A bulk donor with Rashba coupling, in a Zeeman field

In effective atomic units, H = ½p² + 0.4(σ_xp_y − σ_yp_x) − ½σ_z − 1/r, with Pauli matrices σ. Enclose E, the lowest level with J_z = L_z + σ_z/2 = 1/2 and even parity in z, in the 3D continuum.

Bounds, including intermediate ones, are rounded outwards (lower ones down, upper ones up), and each ε up to which W ≥ 0 is proved is rounded down. Gaps and percentages come from the printed numbers.

Without the attraction, H₀ has the lowest band ½p² − √((0.4p_y)² + (0.4p_x)² + 0.5²). At its minimum the spin lies along the field, and the energy is E₀ = −0.5.

Absorbing the coupling into a matrix gauge field costs at most (0.16 + 0.16)/2, so the diamagnetic inequality gives E ≥ −0.5 − 0.16 − 0.5 = −1.16. Giving 0.385p² to the attraction puts its lowest level in this sector, n = 1, at −0.5/0.77. Then the band of H₀ − 0.385p² starts at −0.4²/0.46 − 0.23·0.5²/0.32 ≥ −0.5276. Together, E ≥ −1.1770. From above, the trial function e^(−λr) with nℓ, m, spin = 1s, 0, ↑ has ⟨H⟩ = 0.5λ² − λ − 0.5, and λ = 1 gives E ≤ −1.

To prove E ≥ ε, show that H − ε has no negative eigenvalue. For a share t of the kinetic energy, write H − ε = [t(p² + λ²)/2 − 1/r] + W. The bracket is diagonal in the Sturmians, which are Coulomb functions with the common exponent λ and ⟨1/r⟩ = 1. Its entries are tλn − 1, with n = radial nodes + ℓ + 1, so only the first few are negative. If W ≥ 0, then W ≥ WP(PWP)⁻¹PW for any projector P (Aronszajn), and with P on a few Sturmians that leaves a finite matrix. For one function φ, with w = ⟨s, Wφ⟩ on each Sturmian s, the determinant changes sign, so that one negative eigenvalue is lifted, if ⟨φ, Wφ⟩ + Σw²/(tλn − 1) < 0. Sturmians left out of a table have w = 0.

Take t = 0.77, λ = 1.2 and ε = −1.088. Then the band of H₀ − 0.385p² starts at −0.4²/0.46 − 0.23·0.5²/0.32 ≥ −0.52752. That is at least ε + tλ²/2 = −0.5336, so W ≥ 0. For the single Sturmian φ with nℓ, m, spin = 1s, 0, ↑,
  Wφ = [0.276/r + 0.368 + 0.4(σ_xp_y − σ_yp_x) − ½σ_z]φ.
The table has each operator's element between s and φ at λ = 1. By scaling, w is their sum with the weights 0.368/1.2 ≈ 0.30667, 0.4 and −0.5/1.2 ≈ −0.41667, plus 0.276 for s = φ.
s (nℓ, m, spin) | overlap | σ_xp_y − σ_yp_x | σ_z | w | tλn − 1 | w²/(tλn − 1)
1s, 0, ↑ | 1 | 0 | 1 | 0.1660 | −0.076 | −0.3626
2s, 0, ↑ | −√2/2 | 0 | −√2/2 | 0.07778 | 0.848 | 0.007134
2p, 1, ↓ | 0 | −1 | 0 | −0.4000 | 0.848 | 0.1887
The last column and ⟨φ, Wφ⟩ = 0.1660 add up to −7.7e-4 < 0. That lifts the bracket's only negative entry, so E ≥ −1.088.

A mixture φ = Σ c·s does better, at t = 0.66, λ = 1.3 and ε = −1.062. Then the band of H₀ − 0.33p² starts at −0.5. That covers ε + tλ²/2 = −0.5043. With ⟨X⟩ for ⟨s, Xφ⟩ at λ = 1.3,
  w = ⟨s, Wφ⟩ = 0.442·n·c + 0.217⟨1⟩ + 0.4⟨σ_xp_y − σ_yp_x⟩ − 0.5⟨σ_z⟩.
s (nℓ, m, spin) | c | ⟨1⟩ | ⟨σ_xp_y − σ_yp_x⟩ | ⟨σ_z⟩ | w | tλn − 1 | w²/(tλn − 1)
1s, 0, ↑ | 15 | 12.626 | −2.0000 | 12.626 | 2.2568 | −0.142 | −35.867
2s, 0, ↑ | −2 | −11.236 | 0 | −11.236 | 1.4118 | 0.716 | 2.7838
2p, 1, ↓ | 2 | 3.0769 | −15.000 | −3.0769 | −2.0259 | 0.716 | 5.7322
3s, 0, ↑ | 0 | 1.88422 | 1.15470 | 1.88422 | −0.071354 | 1.574 | 0.00323
3p, 1, ↓ | 0 | −1.538462 | 2.828427 | 1.538462 | 0.028294 | 1.574 | 5.09e-4
3d, 0, ↑ | 0 | 0 | −1.6330 | 0 | −0.65320 | 1.574 | 0.27107
Here Σ cw = 26.98 and the last column sums to −27.08. Their total is negative, so E ≥ −1.062.

Now P takes all Sturmians with n ≤ N. The upper bound is Rayleigh–Ritz's in the same shells, with its own λ, and both are checked in interval arithmetic.
N | functions | λ | t | lower | upper | gap/binding | seconds, given λ
1 | 1 | 1.2 | 0.77 | −1.088 | −1.000 | 0.16 | 0.009
2 | 3 | 1.3 | 0.66 | −1.06066 | −1.0591 | 0.0028 | 0.009
3 | 6 | 1.2 | 0.75 | −1.060353 | −1.060261 | 1.6e-4 | 0.009
5 | 15 | 1.2 | 0.75 | −1.06031873 | −1.06031861 | 2.1e-7 | 0.009
The binding energy obeys 0.56031861 ≤ E₀ − E ≤ 0.56031873, and relative gaps use its lower end. The earlier lower bounds fall short of the best upper one by 18% (diamagnetic inequality), 21% (shared kinetic energy), 4.9% (one-function projection) and 0.30% (mixture).

Perturbation theory from −1/2 adds −0.5 at first order, and −0.16 (ℓ = 1) at second order. Its total, −1.1600, is below the best lower bound by 18% of the binding energy.

At N = 3 and λ = 1.2, a small t leaves more Sturmians with tλn < 1, and a large t makes W ≥ 0 fail sooner:
t | 1/(tλ) | W ≥ 0 is proved up to ε = | lower
0.08 | 10.4 | −0.5576 | none found
0.2 | 4.17 | −0.6440 | none found
0.4 | 2.08 | −0.7880 | −1.06060
0.75 | 1.11 | −1.0554 | −1.060353
0.87 | 0.958 | −1.3434 | −1.344

The best Ritz function's moments (uncertified), with the first trial's in brackets, are ⟨1/r⟩ ≈ 1.07 (1.00), ⟨r⟩ ≈ 1.39 (1.50), ⟨σ_xp_y − σ_yp_x⟩ ≈ −0.315 (0) and ⟨σ_z⟩ ≈ 0.929 (1.00). The weights of ℓ = 0, 1 and 2 are 0.9630, 0.0356 and 0.0014.

Varying the Zeeman field:
Zeeman field | E₀ | binding at least | at most
0 | −0.08 | 0.56280 | 0.56281
0.25 | −0.25 | 0.58546 | 0.58547
0.5 | −0.5 | 0.56031 | 0.56032
1 | −1 | 0.53790 | 0.53791
2 | −2 | 0.52182 | 0.52183
So the binding energy isn't monotonic in it.

The sector's lowest level of H + gσ_z is concave in g, and its slope is the mean ⟨σ_z⟩. So the chords between lower bounds at ±g and E ≤ −1.06031861 enclose that mean.
g | lower at g | lower at −g | mean ≥ | ≤
0.1 | −0.96839861 | −1.15393673 | 0.919 | 0.937
0.01 | −1.05104055 | −1.06961368 | 0.9278 | 0.9296
0.002 | −1.05846173 | −1.06217640 | 0.92844 | 0.92890